The scattering length of the finite-range potential r²(1 − r²) in the s wave, bounded by its Born series

In the continuum in three dimensions, H = −∇² + g v(r) (ħ = 1, mass ½), with v(r) = r²(1 − r²) for r < 1 and v = 0 beyond. At zero energy and ℓ = 0 the radial function R approaches 1 − a/r. How tightly do N Born terms confine a at g = 400 and g = −8.3, and what changes with ℓ = 1?

Bounds are rounded outwards (lower ones down, upper ones up), as is the limit on the eigenvalues x, but coefficients in formulas go to the nearest. Percentages, except shares of μ, come from the printed numbers.

Expand R = Σ(−g)ⁿfₙ from the free solution f₀ = 1. Later orders are bounded and solve −fₙ₊₁″ − 2fₙ₊₁′/r = v fₙ with fₙ₊₁′(1) = −fₙ₊₁(1). Then a = m₀g − m₁g² + m₂g³ − …, with mₙ = fₙ₊₁(1).

v f₀ = r² − r⁴
f₁ = 1/12 − r⁴/20 + r⁶/42
m₀ = 2/35 ≈ 0.05714286
v f₁ = r²/12 − r⁴/12 − r⁶/20 + 31r⁸/420 − r¹⁰/42
f₂ = 307/50400 − r⁴/240 + r⁶/504 + r⁸/1440 − 31r¹⁰/46200 + r¹²/6552
m₁ = 184/45045 ≈ 0.004084804
m₂ ≈ 0.0002944523, m₃ ≈ 0.00002123732, m₄ ≈ 1.531800×10⁻⁶, m₅ ≈ 1.104856×10⁻⁷, m₆ ≈ 7.969105×10⁻⁹

These are moments of a positive measure μ on the eigenvalues x of the Birman–Schwinger kernel K = √v (−∇²)⁻¹ √v, and a = ∫ g dμ/(1 + gx). Here Tr K = 1/12 ≈ 0.083333, which exceeds each x, so 0 < x < 1/12. For g > −12, Jensen's inequality for dμ shows that (2g/35)/(1 + 92g/1287) is below a for repulsion and above it for attraction. For x dμ it gives a ≤ 2g/35 − (184g²/45045)/(1 + 0.0720848g). For (1 − 12x)dμ, whose mean is (m₁ − 12m₂)/(m₀ − 12m₁) ≈ 0.0678599, it gives a ≥ 0.0437589g/(1 + 0.0678599g) + 0.0133839g/(1 + g/12). With m₀m₂ − m₁² ≈ 1.4022×10⁻⁷, m₀m₃ − m₁m₂ ≈ 1.0781×10⁻⁸ and m₁m₃ − m₂² ≈ 4.8100×10⁻¹¹, the two-point Gauss rule sharpens the first formula to (2g/35 + 0.000308532g²)/(1 + 0.0768834g + 0.000343021g²). Decimals are shown rounded, while these formulas, the Born sums and the bounds use unrounded ones. The tables use such rules for N moments, fixing nodes at the ends of the range as needed (Radau, Lobatto), and gaps are relative to a as found by direct integration.

At g = 400 the series diverges, its radius being below m₀/m₁ ≈ 13.99:
N | Born sum | lower | upper | gap
1 | 22.86 | 0.665 | 22.9 | 2650%
2 | −630.7 | 0.772 | 3.83 | 364%
3 | 18210 | 0.777 | 0.951 | 21%
4 | −525500 | 0.8336 | 0.941 | 13%
5 | 1.516×10⁷ | 0.8338 | 0.8418 | 0.95%
6 | −4.374×10⁸ | 0.83883 | 0.8416 | 0.33%
7 | 1.262×10¹⁰ | 0.83884 | 0.839079 | 0.028%
Direct integration (uncertified) gives 0.839032, so the upper bound has 95% of the slack at N = 4. The hard sphere's a ≤ 1 beats the upper bound up to N = 2.

At g = −8.3 the sector has no bound state, since 8.3 < 12:
N | Born sum | lower | upper | gap
1 | −0.4743 | −1.54 | −0.47 | 91%
2 | −0.7557 | −1.39 | −1.1662 | 19%
3 | −0.9241 | −1.192 | −1.17482 | 1.5%
4 | −1.025 | −1.17594 | −1.1751816 | 0.065%
5 | −1.085 | −1.1751872 | −1.175183358 | 0.00033%
Direct integration (uncertified) gives −1.175183380, so the four-term sum misses by 13% and the Gauss rule by 0.00015%.

With ℓ = 1, R approaches r − a/r², R/r = Σ(−g)ⁿfₙ, f₀ = 1 and −fₙ₊₁″ − 4fₙ₊₁′/r = v fₙ with fₙ₊₁′(1) = −3fₙ₊₁(1):
v f₀ = r² − r⁴
f₁ = 1/36 − r⁴/28 + r⁶/54
m₀ = 2/189 ≈ 0.01058201
v f₁ = r²/36 − r⁴/36 − r⁶/28 + 41r⁸/756 − r¹⁰/54
f₂ = 157/272160 − r⁴/1008 + r⁶/1944 + r⁸/2464 − 41r¹⁰/98280 + r¹²/9720
m₁ = 232/1216215 ≈ 0.0001907557
m₂ ≈ 3.609932×10⁻⁶, m₃ ≈ 6.884340×10⁻⁸
Now Tr K = 1/36 ≈ 0.027778 and Tr K² = 13/34020 ≈ 0.00038213, so 0 < x < 1/51. For g > −51, 0.00141615g/(1 + 4840g/621243) + 0.00916586g/(1 + g/51) ≤ a ≤ 2g/189 − (232g²/1216215)/(1 + 33503g/1770363). At g = 400 that is 0.552 ≤ a ≤ 0.672, around the integrated 0.5923, a gap of 20% instead of 21%. The Gauss rule (2g/189 + 0.0000421039g²)/(1 + 0.0220052g + 0.0000555371g²) gives a ≥ 0.5869. Numerically, the largest x is 1/52.35 instead of 1/13.86, and its share of μ 93% instead of 99%.